Klein–Gordon levels of a spinless particle in an algebraic well, from both sides

In the continuum in two dimensions (ħ = c = 1, unit mass), (E − V)²ψ = (1 − ∇²)ψ with V = −0.5/(1 + 0.01r²)². Bound the lowest positive E for m = 0, |m| = 1 and |m| = 2. Errors are relative to the binding energy 1 − E.

Bounds are rounded outwards (lower ones down, upper ones up). Errors come from the printed numbers.

In each sector, and for any φ(r), completing a square gives 1 − ∇² ≥ M = 1 + φ′ + (2|m| + 1)φ/r − φ². A solution needs (E − V)² ≥ M somewhere, and V ≤ 0, so E ≥ inf L with L = V + √M. From above, a trial energy E < 1 is at or above the level once ⟨(E − V)²⟩ ≥ 1 + ⟨p²⟩ in some state, so any reduced radial function u gives E ≤ ⟨V⟩ + √(1 + ⟨p²⟩ − ⟨V²⟩ + ⟨V⟩²). From a simple start, and with coefficients from convex optimization, each step adds the term that does best and can be rounded and proved in interval arithmetic, with near ties going to the shorter formula. A few of the others, picked by rank, are compared with it, using unrounded and uncertified optima. The tables give L at a few radii, the lower bound's error, and the time to round and prove it. Errors are measured from the middle of a validated node count's interval.

Take m = 0.
1. With φ = 0.3, M = 0.3/r + 0.91 and L ≥ 0.567, tightest at r ≈ 2.0.
2. Adding r/(100 + r²) removes 99% of the error. That gain would be 91% as large with r/√(25 + r²) and 36% with r/(1 + r). The constant drops out. With φ = 13.11r/(100 + r²), M = 1 + 26.22/(100 + r²) − 198.0921r²/(100 + r²)² and L ≥ 0.62342, tightest at r ≈ 3.0.
3. Adding r/√(100 + r²) removes 35% of the error. That gain would be 43% as large with r/(25 + r²) and under 1% with 1/(1 + r). With φ = 12.25r/(100 + r²) + 0.087r/√(100 + r²), M = 1 + 0.174/√(100 + r²) + 24.5/(100 + r²) − 0.007569r²/(100 + r²) − 2.2185r²/(100 + r²)^(3/2) − 174.5625r²/(100 + r²)² and L ≥ 0.62356, tightest at r ≈ 0 and 4.0.
4. Adding r/√(25 + r²) removes 84% of the error. That gain would be 96% as large with r/(25 + r²) and 26% with 1/(10 + r). With φ = 8.8r/(100 + r²) + 0.288r/√(100 + r²) + 0.07355r/√(25 + r²), φ′ + φ/r = 1760/(100 + r²)² + 0.288(200 + r²)/(100 + r²)^(3/2) + 0.07355(50 + r²)/(25 + r²)^(3/2) and L ≥ 0.623781, tightest at r ≈ 1.9 and 5.0.
A node count gives 0.6238241 < E < 0.6238242.
step | L(0.3) | L(1.1) | L(2.3) | L(4) | L(6) | error | time
1 | 0.883 | 0.599 | 0.569 | 0.621 | 0.709 | 15% | 20 ms
2 | 0.62348 | 0.62349 | 0.62346 | 0.62365 | 0.62813 | 0.11% | 50 ms
3 | 0.62357 | 0.62365 | 0.62374 | 0.62358 | 0.62574 | 0.070% | 0.1 s
4 | 0.623838 | 0.623805 | 0.623786 | 0.623818 | 0.623954 | 0.011% | 0.2 s
u = √r e^(−0.35r) has ⟨p²⟩ = 49/400 = 0.1225, ⟨V⟩ ≈ −0.4173 and ⟨V²⟩ ≈ 0.1813, so the root is about 1.0561 and E ≤ 0.639 (4.0%). u = √r e^(−0.819√(r² + 36)) has ⟨p²⟩ ≈ 0.1140755, ⟨V⟩ ≈ −0.4298871 and ⟨V²⟩ ≈ 0.1885358, so the root is about 1.0537280 and E ≤ 0.623841 (0.0045%). The Schrödinger level, near 0.62708 with its rest mass, is too high by about 0.87%.

Take |m| = 1.
1. With φ = 0.4, M = 1.2/r + 0.84 and L ≥ 0.69, tightest at r ≈ 3.4.
2. Adding r/√(25 + r²) removes 83% of the error. That gain would be 84% as large with r/(1 + r²). The constant drops out. With φ = 0.688r/√(25 + r²), M = 1 + 2.752/√(25 + r²) − 0.473344r²/(25 + r²) − 0.688r²/(25 + r²)^(3/2) and L ≥ 0.7248, tightest at r ≈ 3.6.
A node count gives 0.7320011 < E < 0.7320012.
step | L(1) | L(2.4) | L(3.8) | L(5.6) | L(8) | error | time
1 | 0.938 | 0.711 | 0.693 | 0.737 | 0.809 | 16% | 20 ms
2 | 0.7412 | 0.7296 | 0.7249 | 0.7360 | 0.7622 | 2.7% | 50 ms
u = r^(3/2) e^(−0.45r) has ⟨p²⟩ = 81/400 = 0.2025, ⟨V⟩ ≈ −0.3502 and ⟨V²⟩ ≈ 0.1321, so the root is about 1.0923 and E ≤ 0.743 (4.1%). u = r^(3/2) e^(−0.811√(r² + 36)) has ⟨p²⟩ ≈ 0.2060636, ⟨V⟩ ≈ −0.3634980 and ⟨V²⟩ ≈ 0.1380460, so the root is about 1.0955128 and E ≤ 0.732015 (0.0052%).

Take |m| = 2.
1. With φ = 0.5, M = 2.5/r + 0.75 and L ≥ 0.796, tightest at r ≈ 4.6.
2. Adding r/(100 + r²) removes 96% of the error. That gain would be 86% as large with r e^(−0.1r). With φ = 0.001 + 12.5r/(100 + r²), M = 0.005/r + 0.999999 + 75/(100 + r²) − 0.025r/(100 + r²) − 181.25r²/(100 + r²)² and L ≥ 0.8243, tightest at r ≈ 5.8.
3. Adding r/(10 + r) removes 79% of the error. That gain would be 90% as large with 1/(20 + r). The constant drops out. With φ = 10r/(100 + r²) + 0.3108r/(10 + r), M = 1 + 1.8648/(10 + r) + 60/(100 + r²) − 0.3108r/(10 + r)² − 0.09659664r²/(10 + r)² − 6.216r²/((10 + r)(100 + r²)) − 120r²/(100 + r²)² and L ≥ 0.82517, tightest at r ≈ 3.6 and 7.4.
A node count gives 0.8253999 < E < 0.8254000.
step | L(2) | L(3.6) | L(5.2) | L(7.3) | L(10) | error | time
1 | 0.952 | 0.810 | 0.800 | 0.832 | 0.875 | 17% | 10 ms
2 | 0.8246 | 0.8249 | 0.8245 | 0.8253 | 0.8348 | 0.63% | 60 ms
3 | 0.82653 | 0.82517 | 0.82535 | 0.82518 | 0.82680 | 0.13% | 90 ms
u = r^(5/2) e^(−0.51r) has ⟨p²⟩ = 0.2601, ⟨V⟩ ≈ −0.28701 and ⟨V²⟩ ≈ 0.09216, so the root is about 1.11817 and E ≤ 0.8312 (3.3%). u = r^(5/2) e^(−0.72√(r² + 25)) has ⟨p²⟩ ≈ 0.27027461, ⟨V⟩ ≈ −0.29839043 and ⟨V²⟩ ≈ 0.09619971, so the root is about 1.12388244 and E ≤ 0.825493 (0.053%).

Without the node counts, the best bounds above put the steps from one of these levels to the next between 0.1009 and 0.1083, and between 0.0931 and 0.1007.